An off-centre donor in a parabolic well and a perpendicular magnetic field

The confinement has ω_z = 0.25, and B = 1 lies along z. In effective atomic units and without spin, H = ½(p + A)² + 0.03125(z − 2)² − 1/r, with A = (−½y, ½x, 0). Enclose E, the lowest level with L_z = m = 0, in the 3D continuum.

Bounds, including intermediate ones, are rounded outwards (lower ones down, upper ones up). Gaps and percentages come from the printed numbers.

In this sector H = H₀ − 1/r with H₀ = ½p² + 0.125ρ² + 0.03125z² − 0.125z + 0.125, where ρ² = x² + y². Its transverse frequency is 0.5. Its spectrum in the sector starts at E₀ = 0.5 + 0.5·0.25 = 0.625.

Dropping the harmonic terms leaves the Coulomb level n = 1, so E ≥ −1/2. By the diamagnetic inequality, 0.43(p + A)² − 1/r ≥ −0.5/0.86. The rest of H is at least 0.1167, so E ≥ −0.4647. Giving 0.41p² to the attraction puts its level n = 1 at −0.5/0.82. Then H₀ − 0.41p² starts at 0.625·√0.18 ≥ 0.2651. Together, E ≥ −0.3447. From above, the trial function e^(−λr) with nℓ = 1s has ⟨H⟩ = 0.5λ² − λ + 0.125 + (9/32)/λ², and λ = 1.3 gives E ≤ −0.1635.

To prove E ≥ ε, show that H − ε has no negative eigenvalue. For a share t of the kinetic energy, write H − ε = [t(p² + λ²)/2 − 1/r] + W. The bracket is diagonal in the Sturmians, which are Coulomb functions with the common exponent λ and ⟨1/r⟩ = 1. Its entries are tλn − 1, with n = radial nodes + ℓ + 1, so only the first few are negative. If W ≥ 0, then W ≥ WP(PWP)⁻¹PW for any projector P (Aronszajn), and with P on a few Sturmians that leaves a finite matrix. For one function φ, with w = ⟨s, Wφ⟩ on each Sturmian s, the determinant changes sign, so that one negative eigenvalue is lifted, if ⟨φ, Wφ⟩ + Σw²/(tλn − 1) < 0. Sturmians left out of a table have w = 0.

Take t = 0.56, λ = 1.5 and ε = −0.216. Then H₀ − 0.28p² starts at 0.625·√0.44 ≥ 0.41457. That is at least ε + tλ²/2 = 0.414, so W ≥ 0. For the single Sturmian φ with nℓ = 1s,
  Wφ = [0.66/r − 0.784 + 0.125ρ² + 0.03125z² − 0.125z]φ.
The table has each operator's element between s and φ at λ = 1. By scaling, w is their sum with the weights −0.784/1.5 ≈ −0.52267, 0.125/1.5³ ≈ 0.037037, 0.03125/1.5³ ≈ 0.0092593 and −0.125/1.5² ≈ −0.055556, plus 0.66 for s = φ.
s (nℓ) | overlap | ρ² | z² | z | w | tλn − 1 | w²/(tλn − 1)
1s | 1 | 2 | 1 | 0 | 0.2207 | −0.16 | −0.3044
2s | −√2/2 | −3√2 | −3√2/2 | 0 | 0.1928 | 0.68 | 0.05466
2p | 0 | 0 | 0 | √2 | −0.07857 | 0.68 | 0.009078
3s | 0 | 2√3 | √3 | 0 | 0.1443 | 1.52 | 0.01370
3p | 0 | 0 | 0 | −√2/2 | 0.03928 | 1.52 | 0.0010
3d | 0 | −√6 | √6 | 0 | −0.06804 | 1.52 | 0.003046
4s | 0 | −1 | −1/2 | 0 | −0.04167 | 2.36 | 7.4e-4
4d | 0 | 1 | −1 | 0 | 0.02778 | 2.36 | 3.3e-4
The last column and ⟨φ, Wφ⟩ = 0.2207 add up to −0.0011 < 0. That lifts the bracket's only negative entry, so E ≥ −0.216.

A mixture φ = Σ c·s does better, at t = 0.55, λ = 1.5 and ε = −0.204. Then H₀ − 0.275p² starts at 0.625·√0.45 ≥ 0.41926. That covers ε + tλ²/2 = 0.41475. With ⟨X⟩ for ⟨s, Xφ⟩ at λ = 1.5,
  w = ⟨s, Wφ⟩ = 0.675·n·c − 0.796⟨1⟩ + 0.125⟨ρ²⟩ + 0.03125⟨z²⟩ − 0.125⟨z⟩.
s (nℓ) | c | ⟨1⟩ | ⟨ρ²⟩ | ⟨z²⟩ | ⟨z⟩ | w | tλn − 1 | w²/(tλn − 1)
1s | 20 | 14.748 | 14.597 | 7.2983 | 0.62854 | 3.735 | −0.175 | −79.72
2s | −3 | −12.612 | −31.780 | −15.890 | −1.3333 | 1.687 | 0.65 | 4.378
2p | 1 | 1.3333 | 1.7778 | 2.6667 | 15.482 | −1.341 | 0.65 | 2.767
3s | −1 | 0.44949 | 24.317 | 12.158 | 1.0887 | 0.9007 | 1.475 | 0.55
3p | 0 | −0.6667 | −2.667 | −4.000 | −8.353 | 1.116 | 1.475 | 0.8444
3d | 0 | 0 | −18.02 | 18.02 | 1.540 | −1.882 | 1.475 | 2.401
4s | 0 | 1.155 | −1.330 | −0.6652 | −0.3143 | −1.067 | 2.3 | 0.49
4p | 0 | 0 | 1.687 | 2.530 | −1.334 | 0.4567 | 2.3 | 0.091
4d | 0 | 0 | 5.770 | −5.770 | −0.6285 | 0.6195 | 2.3 | 0.17
4f | 0 | 0 | −2.249 | 2.249 | 0 | −0.2108 | 2.3 | 0.019
5s | 0 | 0 | −6.369 | −3.185 | 0 | −0.8957 | 3.125 | 0.26
5p | 0 | 0 | −0.3975 | −0.5963 | 1.217 | −0.2204 | 3.125 | 0.016
5d | 0 | 0 | 3.409 | −3.409 | 0 | 0.3196 | 3.125 | 0.033
5f | 0 | 0 | 0.7950 | −0.7950 | 0 | 0.07453 | 3.125 | 0.0018
6s | 0 | 0 | 2.095 | 1.048 | 0 | 0.2946 | 3.95 | 0.022
6d | 0 | 0 | −1.568 | 1.568 | 0 | −0.1470 | 3.95 | 0.0055
Here Σ cw = 67.40 and the last column sums to −67.67. Their total is negative, so E ≥ −0.204.

Now P takes all Sturmians with n ≤ N. The upper bound is Rayleigh–Ritz's in the same shells, with its own λ, and both are checked in interval arithmetic.
N | functions | λ | t | lower | upper | gap/binding | seconds, given λ
1 | 1 | 1.4 | 0.61 | −0.212 | −0.163 | 0.059 | 0.02
2 | 3 | 1.8 | 0.42 | −0.2045 | −0.186 | 0.022 | 0.03
3 | 6 | 1.5 | 0.55 | −0.1999 | −0.1966 | 0.0040 | 0.03
5 | 15 | 1.5 | 0.549 | −0.19893 | −0.19865 | 3.4e-4 | 0.03
7 | 28 | 2 | 0.351 | −0.1987942 | −0.1987778 | 2.0e-5 | 0.04
10 | 55 | 2.5 | 0.2381 | −0.19878444 | −0.19878424 | 2.4e-7 | 0.08
The binding energy obeys 0.82378424 ≤ E₀ − E ≤ 0.82378444, and relative gaps use its lower end. The earlier lower bounds fall short of the best upper one by 37% (free atom), 32% (diamagnetic inequality), 18% (shared kinetic energy), 2.1% (one-function projection) and 0.63% (mixture).

Perturbation theory from −1/2 adds 0.40625 at first order, and −0.2834 (ℓ = 0), −9/256 (ℓ = 1) and −15/512 (ℓ = 2) at second order. Its total, −0.442, is below the best lower bound by 30% of the binding energy.

Keeping only the lowest angular momenta, at N = 7 and the same λ, with t searched afresh:
max ℓ | its weight in ψ at N = 10 (uncertified) | lower | upper
0 | 0.9747 | −0.2046 | −0.181
1 | 0.0196 | −0.2007 | −0.1925
2 | 0.0052 | −0.198865 | −0.19807
3 | 4.1e-4 | −0.198814 | −0.19861
4 | 8.1e-5 | −0.198795 | −0.198752

The best Ritz function's moments (uncertified), with the first trial's in brackets, are ⟨1/r⟩ ≈ 1.19 (1.30), ⟨ρ²⟩ ≈ 1.08 (1.18), ⟨z²⟩ ≈ 0.765 (0.592) and ⟨z⟩ ≈ 0.235 (0).

Varying a factor on the confining frequencies:
factor | E₀ | binding at least | at most
0.3 | 0.5375 | 0.85548 | 0.85551
0.7 | 0.5875 | 0.85029 | 0.85031
1 | 0.625 | 0.82378 | 0.82379
1.4 | 0.675 | 0.76807 | 0.76810

The sector's lowest level of H + gz is concave in g, and its slope is the mean ⟨z⟩. So the chords between lower bounds at ±g and E ≤ −0.19878424 enclose that mean.
g | lower at g | lower at −g | mean ≥ | ≤
0.04 | −0.19107381 | −0.21004690 | 0.192 | 0.282
0.004 | −0.19786335 | −0.19974082 | 0.2302 | 0.2392
0.0004 | −0.19869076 | −0.19887855 | 0.2337 | 0.2358